An entropy bound for a polygonal well

(a) A particle in the plane has H = −∇² + N (ħ²/2m = 1), where N = max[|−3x − y|, |−3x − 2y|, |−2x − 2y|]. Enclose its lowest energy E₀.
(b) As in (a), with N = max[|2x + 2y|, |−4x − y|, |−3x − 2y|].
(c) As in (a), with N = max[|2x + 2y|, |−6x − y|, |−3x − 2y|].

Bounds are rounded outwards (lower ones down, upper ones up). Percentage gaps come from the rounded numbers as printed.

(a) Cut the polygon N ≤ 1 into triangles from the origin, which come in opposite pairs. Half of the polygon's sides are
  −3x − y = 1 from (−3/4, 5/4) to (−1/3, 0): area 5/24, |∇N|² = 10
  −3x − 2y = 1 from (−1/3, 0) to (0, −1/2): area 1/12, |∇N|² = 13
  −2x − 2y = 1 from (0, −1/2) to (3/4, −5/4): area 3/16, |∇N|² = 8
So its area is A = 2(5/24 + 1/12 + 3/16) = 23/24, and |∇N|² has the mean μ = 2(25/12 + 13/12 + 3/2)/(23/24) = 224/23.

The logarithmic Sobolev inequality and Gibbs's principle give βE₀ ≥ 2 + ln(πβ/Z) for every β > 0, where Z = ∫exp(−βN) = 2A/β². The best β makes the right side 3. The logarithmic Sobolev bound is E₀ ≥ 3(π/(2eA))^(1/3) = 3(12π/(23e))^(1/3) > 2.53.

The state exp(−aN²/2) has the energy μa + √(π/(4a)). The best width of the trial state gives E₀ ≤ 3(πμ/16)^(1/3) = 3(14π/23)^(1/3) < 3.73.

So 2.53 ≤ E₀ ≤ 3.73, a gap of 32% of the upper bound. A grid gives about 2.98 (uncertified).

(b) Half of the polygon's sides are
  2x + 2y = 1 from (0, 1/2) to (−1/2, 1): area 1/8, |∇N|² = 8
  −4x − y = 1 from (−1/2, 1) to (−1/5, −1/5): area 3/20, |∇N|² = 17
  −3x − 2y = 1 from (−1/5, −1/5) to (0, −1/2): area 1/20, |∇N|² = 13
So its area is A = 2(1/8 + 3/20 + 1/20) = 13/20, and |∇N|² has the mean μ = 2(1 + 51/20 + 13/20)/(13/20) = 168/13.

The logarithmic Sobolev bound is E₀ ≥ 3(π/(2eA))^(1/3) = 3(10π/(13e))^(1/3) > 2.88.

The best width of the trial state gives E₀ ≤ 3(πμ/16)^(1/3) = 3(21π/26)^(1/3) < 4.10.

So 2.88 ≤ E₀ ≤ 4.10, a gap of 30% of the upper bound. A grid gives about 3.32 (uncertified).

(c) Half of the polygon's sides are
  2x + 2y = 1 from (0, 1/2) to (−3/10, 4/5): area 3/40, |∇N|² = 8
  −6x − y = 1 from (−3/10, 4/5) to (−1/9, −1/3): area 17/180, |∇N|² = 37
  −3x − 2y = 1 from (−1/9, −1/3) to (0, −1/2): area 1/36, |∇N|² = 13
So its area is A = 2(3/40 + 17/180 + 1/36) = 71/180, and |∇N|² has the mean μ = 2(3/5 + 629/180 + 13/36)/(71/180) = 1604/71.

The logarithmic Sobolev bound is E₀ ≥ 3(π/(2eA))^(1/3) = 3(90π/(71e))^(1/3) > 3.40.

The best width of the trial state gives E₀ ≤ 3(πμ/16)^(1/3) = 3(401π/284)^(1/3) < 4.93.

So 3.40 ≤ E₀ ≤ 4.93, a gap of 31% of the upper bound. A grid gives about 4.03 (uncertified).